Bounds on the addition energy of a triangular prism in the Hubbard model

The six sites have one orbital each, and the nine bonds are 1–2–3, 4–5–6, 1–3, 1–4, 2–5, 3–6 and 4–6. The Hamiltonian is H = −t Σ hᵢⱼ + U Σ nᵢ↑nᵢ↓, where hᵢⱼ = Σσ (c†ᵢσ cⱼσ + h.c.) hops along a bond. Here t = 1 and U = 8, so energies are in units of t.

E(N) is the lowest energy of this finite lattice model with N electrons and any spin. We bound Δ = E(6) + E(4) − 2E(5).

Bounds are rounded outwards (lower ones down, upper ones up, after a tiny safety margin that can shift even round values). Differences and percentages come from the printed numbers.

The one-electron levels are −3, −1, 0 (twice) and 2 (twice), so five free electrons leave an open shell, with one in the two orbitals at 0.

energy | N = 4 | N = 5 | N = 6 | second difference
free electrons | −8.000 | −8.000 | −8.000 | 0.000
least interaction energy | 0 | 0 | 0 | 0
best determinant found (upper bounds) | −4.196 | −3.254 | −1.695 | 0.617
numerical eigenvector (upper bounds) | −5.627 | −4.370 | −2.310 | 0.803

The numerical eigenvectors have spins 0, 1/2 and 0. To prove Δ > 0, lower bounds on E(4) and E(6) must add up to more than 2×(−4.370) = −8.740. For each N we minimize ⟨H⟩ over moments for which ⟨A†B⟩ is a positive semidefinite matrix and ⟨A†(Σnᵢ − N)⟩ = 0, averaging over the 12 permutations of the sites that preserve H, and verify the dual solution in interval arithmetic. For N = 5 every multiplet has a member with total Sᶻ = ½, so that is fixed too. At odd N, operators that lead to an impossible sector are set to annihilate the state. Rung 0 draws A and B from 1, cᵢσ, nᵢ, nᵢ↑nᵢ↓, cᵢ↑cᵢ↓ and the spins Sᵢ, and each later rung adds a family, all together with adjoints, spin-rotated images and i ↔ j.

rung | added | most moments | seconds | E(4) ≥ | E(5) ≥ | E(6) ≥ | Δ ≥ | Δ ≤
0 | – | 33 | 0.09 | −8.001 | −8.001 | −8.001 | −7.262 | 8.065
1 | nᵢ↓cᵢ↑ on the 6 sites | 45 | 0.09 | −6.333 | −5.583 | −3.494 | −1.087 | 3.229
2 | Sᶻᵢcⱼ↑ + S⁻ᵢcⱼ↓ on the 9 bonds | 101 | 0.2 | −5.825 | −4.867 | −2.650 | 0.265 | 1.797
3 | Sᶻᵢcₖ↑ + S⁻ᵢcₖ↓ on the 6 pairs i, k two bonds apart | 155 | 0.3 | −5.708 | −4.776 | −2.433 | 0.599 | 1.615
4 | Sᵢ×Sⱼ on the 9 bonds | 165 | 0.3 | −5.708 | −4.776 | −2.433 | 0.599 | 1.615
5 | nᵢcⱼ↑ on the 9 bonds | 248 | 0.6 | −5.672 | −4.716 | −2.420 | 0.648 | 1.495
6 | c†c and cc on all 15 pairs (the D, Q and G conditions) | 314 | 1 | −5.657 | −4.686 | −2.412 | 0.671 | 1.435
7 | S⁺ᵢcⱼ↓ on the 9 bonds | 382 | 2.0 | −5.657 | −4.650 | −2.411 | 0.672 | 1.363
8 | the spin-½ parts of c†cc, one factor per site, on the 14 connected triples | 795 | 20 | −5.632 | −4.509 | −2.356 | 0.752 | 1.081

Rung 2 is the first to prove Δ > 0. By the last, five electrons are favoured over both 4 and 6 for every chemical potential between −4.370 + 5.632 = 1.262 and −2.356 + 4.370 = 2.014. Rung 5 shows that the determinants' 0.617 is too low. The last brackets on the three energies are 0.005, 0.139 and 0.046 wide, which makes that on Δ 0.329 wide, or 41% of the trial states' |Δ|.

Rung 8 gives these bounds when it is told less about the sector.

rung 8 with | E(4) ≥ | E(5) ≥ | E(6) ≥ | Δ ≥ | Δ ≤
no condition on Sᶻ | −5.632 | −4.573 | −2.356 | 0.752 | 1.209
only ⟨Σnᵢ⟩ = N | −5.632 | −4.582 | −2.356 | 0.752 | 1.227

These are some of the last rung's uncertified moments, with the symmetry-averaged trial states' in brackets.

moment | N = 4 | N = 5 | N = 6
⟨n₁⟩ | 0.667 (0.667) | 0.833 (0.833) | 1.000 (1.000)
Σ⟨nᵢ↑nᵢ↓⟩ | 0.122 (0.123) | 0.147 (0.163) | 0.238 (0.227)

Around other electron numbers, rung 8 gives:

N | E(N) ≥ | E(N) ≤ | Δ ≥ | trial Δ | Δ ≤
2 | −5.387 | −5.386 | – | – | –
3 | −5.665 | −5.664 | 0.309 | 0.315 | 0.317
4 | −5.632 | −5.627 | 1.080 | 1.220 | 1.230
5 | −4.509 | −4.370 | 0.752 | 0.803 | 1.081
6 | −2.356 | −2.310 | 3.880 | 4.239 | 4.331
7 | 3.769 | 3.989 | 0.056 | 0.106 | 0.546
8 | 10.390 | 10.394 | 2.079 | 2.300 | 2.308
9 | 19.098 | 19.099 | – | – | –